Ground-state bootstrap of a double well coupled to two harmonic modes

On the whole of ℝ³, with ħ = 1, H = ½(p_x² + p_y² + p_z²) + V and
  V = (x² − 3)² + 0.25(y − x²/4)² + 0.5(z − y)².
Bound the ground energy E₀ on both sides.

Bounds, including derived ones, are rounded outwards (lower ones down, upper ones up). Widths, growth factors and percentages come from the printed numbers, and keep two significant digits.

Expanded, V = 1.015625x⁴ − 0.125x²y − 6x² + 0.75y² − yz + 0.5z² + 9. The ground state is invariant under x → −x. The partial derivatives of V are
  V_x = 4.0625x³ − 0.25xy − 12x
  V_y = −0.125x² + 1.5y − z
  V_z = −y + z
Stationarity, ⟨[H, O]⟩ = 0, gives
  O = xp_x: ⟨p_x²⟩ = (65⟨x⁴⟩ − 4⟨x²y⟩ − 192⟨x²⟩)/16
  O = yp_y: ⟨p_y²⟩ = −0.125⟨x²y⟩ + 1.5⟨y²⟩ − ⟨yz⟩
  O = zp_z: ⟨p_z²⟩ = −⟨yz⟩ + ⟨z²⟩
  O = p_y: −0.125⟨x²⟩ + 1.5⟨y⟩ − ⟨z⟩ = 0
  O = p_z: −⟨y⟩ + ⟨z⟩ = 0
So E₀ = ⟨ε⟩, with ε = 3.046875x⁴ − 0.3125x²y − 12x² + 1.5y² − 2yz + z² + 9.

Every state has ⟨O†O⟩ ≥ 0, and the ground state also has ⟨O†[H, O]⟩ ≥ 0, as O cannot lower its energy. For O = ∂_x + W, with a polynomial W, these are ⟨P⟩ ≥ 0 and ⟨N⟩ ≥ 0, where
  P = xV_x + W² − W_x, N = ½V_xx − 2WV_x + 0.5|∇W|², and likewise in the other variables.

From below:
  O = ∂_x + 0.17x: P₁ = 4.0625x⁴ − 0.25x²y − 11.9711x² − 0.17
  O = ∂_y + 1.1y − 0.51z − 0.15x²: P₂ = 0.0225x⁴ − 0.455x²y + 0.153x²z + 2.71y² − 2.122yz + 0.2601z² − 1.1
  O = ∂_z − 0.51y + 0.86z − 0.09x²: P₃ = 0.0081x⁴ + 0.0918x²y − 0.1548x²z + 0.2601y² − 1.8772yz + 1.7396z² − 0.86
  ε − 0.5P₁ − 0.5P₂ − 0.5P₃ = 1.000325x⁴ − 0.0059x²y + 0.0009x²z − 6.01445x² + 0.01495y² − 0.0004yz + 0.00015z² + 10.065
This equals 0.9 + vᵀGv, where the positive pivots of G's Gaussian elimination show that it is a sum of squares:
  v = (z, y, x², 1), G = [0.00015, −0.0002, 0.00045, 0; −0.0002, 0.01495, −0.00295, 0; 0.00045, −0.00295, 1.000325, −3.007225; 0, 0, −3.007225, 9.165], pivots ≈ 1.5×10⁻⁴, 0.015, 1.0, 0.11
Hence E₀ ≥ 0.9.

From above:
  O = ∂_x + 0.8x: N₄ = −6.5x⁴ + 0.4x²y + 25.29375x² − 0.125y − 5.68
  O = ∂_y + 1.1y − 0.2z: N₅ = 0.275x²y − 0.05x²z − 3.3y² + 2.8yz − 0.4z² + 1.375
  O = ∂_z − 0.2y + z + 0.1x²: N₆ = 0.2x²y − 0.2x²z + 0.02x² − 0.4y² + 2.4yz − 2z² + 1.02
  −ε − 0.5N₄ − 0.6N₅ − 0.6N₆ − 0.1V_y − 0.2V_z = 0.203125x⁴ − 0.1725x²y + 0.15x²z − 0.646375x² + 0.72y² − 1.12yz + 0.44z² + 0.1125y − 0.1z − 7.597
This equals −8.3 + vᵀGv:
  v = (z, y, x², 1), G = [0.44, −0.56, 0.075, −0.05; −0.56, 0.72, −0.08625, 0.05625; 0.075, −0.08625, 0.203125, −0.3231875; −0.05, 0.05625, −0.3231875, 0.703], pivots ≈ 0.44, 0.0073, 0.18, 0.17
Hence E₀ ≤ 8.3.

Give weight 1 to x and weight 2 to y, z and each momentum. Both conditions, for all O up to a total weight, and stationarity, for products of two such O, form a semidefinite program in the moments. Its least and greatest ⟨H⟩ bound E₀, and its duals are checked exactly. The width between the bounds is relative to the zero-point energy, E₀ − min V ≈ 3.36.

constraints | free moments | lower | upper | width | seconds
⟨V⟩ with position moments only | 9 | 0 | none | — | 0.02
weight 2, without ⟨O†[H, O]⟩ ≥ 0 | 6 | 1.03 | none | — | 0.02
weight 2 (8 operators) | 6 | 1.03 | 7.17 | 1.8 | 0.06
weight 3 (14 operators) | 15 | 3.15 | 7.16 | 1.2 | 0.09
weight 4 (35 operators) | 31 | 3.36200 | 3.3639 | 5.7×10⁻⁴ | 0.3
weight 5 (56 operators) | 69 | 3.36268 | 3.3639 | 3.6×10⁻⁴ | 2
weight 6 (112 operators) | 107 | 3.36279300 | 3.36279310 | 3.0×10⁻⁸ | 24

Trial states give E₀ ≤ 3.49 (Hartree product) and E₀ ≤ 3.3627979 (34 oscillator states a variable). The bootstrap's upper bound passes the first at weight 4.

With constraints left out at weight 4, each bound's distance from the opposite end of the best interval, [3.36279300, 3.36279310], grows by the factor in brackets:

restriction | lower | upper
no product of two momenta | 3.306 (×72) | 4.02 (×590)
⟨O†O⟩ only without momenta | 1.28 (×2600) | 3.53 (×150)
⟨O†[H, O]⟩ ≥ 0 only to weight 3, stationarity kept | 3.275 (×110) | 4.98 (×1500)
⟨O†O⟩ only to weight 3 | 3.325 (×48) | 3.412 (×44)
no O of weight 4 acts on y | 3.3573 (×6.9) | 3.99 (×570)

The same constraints bound other means. The further columns are uncertified.

mean of | certified at weight 4 | a loose optimum at weight 2, without ⟨O†[H, O]⟩ ≥ 0 | Hartree product state
y | [0.6930, 0.6942] | 0.75 | 0.69
z | [0.6930, 0.6942] | 0.75 | 0.69
x² | [2.7723, 2.7766] | 3.01 | 2.77
y² | [1.0949, 1.0964] | 1.18 | 0.89
z² | [1.2726, 1.2741] | 1.35 | 0.98
x²y² | [3.0830, 3.0910] | not fixed | 2.47
yz | [0.8416, 0.8431] | 0.92 | 0.48
x²z² | [3.5603, 3.5692] | not fixed | 2.72
x⁴ | [8.864, 8.883] | 9.04 | 8.87

The variance of x is at least 2.772, so the dipole sum rule makes its polarizability at least 4 × 2.772² ≥ 30.735. A Gaussian with variances 0.11, 0.41 and 0.5, centred at (1.6, 0.7, 0.7), gives E₀ ≤ 3.527, above the best upper bound by 4.9% of the zero-point energy. The harmonic approximation min V + ½Σω, with min V ≈ 0 and ω ≈ 0.465, 1.508, 4.938, gives 3.4555, which is provably too high.